Closed-walk bounds for the Γ-matrix Kitaev model on a bond-depleted triangular lattice, K = (1, 1)

Spins 3/2, each with five anticommuting Hermitian matrices Γ that square to 1, sit on an infinite triangular lattice with 1/4 of its bonds removed. Its 2D cell has four sites (A1 to A3, B), and A2(1,0) is A2 shifted by (1,0) cells. Each cell's nine bonds form two symmetry classes:
class 1, K₁ = 1: A1–A2, A1–A2(1,0), A1–A3, A1–A3(0,1), A2–A3, A2–A3(−1,1) (making a connected net)
class 2, K₂ = 1: A1–B(0,1), A2–B, A3–B(1,0) (making three-arm stars)
A site uses a different Γ for each of its bonds in H = Σ K ΓᵢΓⱼ. Bound the ground-state energy per site, e, without assuming a flux sector.

Bounds are rounded outwards (lower ones down, upper ones up), and any percentage after “over” down. Gaps come from the printed bounds.

Kitaev's mapping turns H into free Majorana fermions with conserved bond signs uᵢⱼ = −uⱼᵢ = ±1. For the best signs, e = −⟨|ε|⟩/2, averaged over the eigenvalues ε of Mᵢⱼ = iKuᵢⱼ. Row sums show |ε| ≤ 5. The moments μₙ = ⟨εⁿ⟩ count closed walks, and odd loops cancel against their reverses. Let w₁, w₂, w₃, w₄ be the mean product of iu around these loops, from −1 (π flux) to 1:
w₁: A1–A3–B(1,0)–A2(1,0), three squares a cell
w₂: A1–A2–A3(−1,1)–B(0,1)–A2(0,1)–A3(0,1), three hexagons a cell
w₃: A1–A2–A3–B(1,0)–A2(1,0)–A3(0,1), three hexagons a cell
w₄: A1–A3–A2(1,−1)–A1(1,−1)–A3(1,0)–A2(1,0), one hexagon a cell
With ΣK² = 5 at A1 and 3 at B,
  μ₂ = 9/2
  μ₄ = 75/2 + 6w₁
  μ₆ = 747/2 + 126w₁ + 9w₂ + 9w₃ + 3w₄
  μ₈ = 8103/2 + 2088w₁ + 276w₂ + 240w₃ + 96w₄ + 252v
where −1 ≤ v ≤ 1 averages the 57 further loops a cell that 8 steps can trace.

Cauchy–Schwarz gives e ≥ −√μ₂/2 ≥ −1.0607. An even polynomial that touches t = |ε| from above at 3/2 and 3 uses more:
  8019 + 6075t² − 432t⁴ + 16t⁶ − 13122t = (2t − 3)²(t − 3)²(99 + 36t + 4t²) ≥ 0.
Averaging gives 13122⟨|ε|⟩ ≤ 50265/2 − 576w₁ + 144w₂ + 144w₃ + 48w₄, which is at most 52089/2, at w₁ = −1, w₂ = 1, w₃ = 1 and w₄ = 1. So e ≥ −17363/17496 > −0.9924.

For a trial sector, take u = 1 along each bond as listed, but −1 on A1–A3 and A2–A3, repeated in every cell. Then w₁ = −1, w₂ = 1, w₃ = 1 and w₄ = −1, and this sector has μ₄ = 63/2 and μ₆ = 525/2. Hölder's inequality gives e ≤ −√(μ₂³/μ₄)/2 ≤ −0.8504, and polynomials under |ε| of degree 8, 12 and 60 give −0.9373, −0.9696 and −0.9795. An uncertified band sum is −0.9795.

Any even polynomial above |ε| on [0, 5] bounds e from below once every loop is given its worst flux. A linear program picks one of each degree, and Sturm's theorem checks it. The last two columns describe the uncertified optimum, and like the gap they use the loop relations.
degree | loop types | e ≥ | with loop relations | relative gap to −0.9795 | touches at t | w₁, w₂, w₃, w₄
2 | 0 | −1.0607 | −1.0607 | 8.3% | 2.1 | –
4 | 1 | −1.0332 | −1.0332 | 5.5% | 2.0, 5.0 | −1
6 | 4 | −0.9923 | −0.9882 | 0.89% | 1.4, 3.0 | −1, 1, 1, −1
8 | 17 | −0.9923 | −0.9859 | 0.65% | 1.3, 2.9, 5.0 | −1, 1, 1, −1
10 | 72 | −0.9923 | −0.9810 | 0.15% | 1.2, 2.5, 3.2 | −1, 1, 1, −1
12 | 421 | −0.9923 | −0.9808 | 0.13% | 1.2, 2.5, 3.2, 5.0 | −1, 1, 1, −1
Loops of types 1 and 2 merge into one of type 4, whose sign is their product. That relation requires −w₁ + w₂ + w₄ ≤ 1. Without the relations, the optimum at degree 6 has w₁ = −1, w₂ = 1 and w₄ = 1, which makes the left side 3.

The best lower bound is the table's entry for degree 12 with loop relations, from a separate polynomial that isn't printed. So −0.9808 ≤ e ≤ −0.9795. At degree 12 with the loop relations, w₁ ≥ −0.95 would force e ≥ −0.9792, so over 97% of those squares have π flux; and w₂ ≤ 0.92 would force e ≥ −0.9794, so over 96% of those hexagons have zero flux; and w₃ ≤ 0.88 would force e ≥ −0.9793, so over 94% of those hexagons have zero flux. Only w₁, w₂ and w₃ were tested in this way.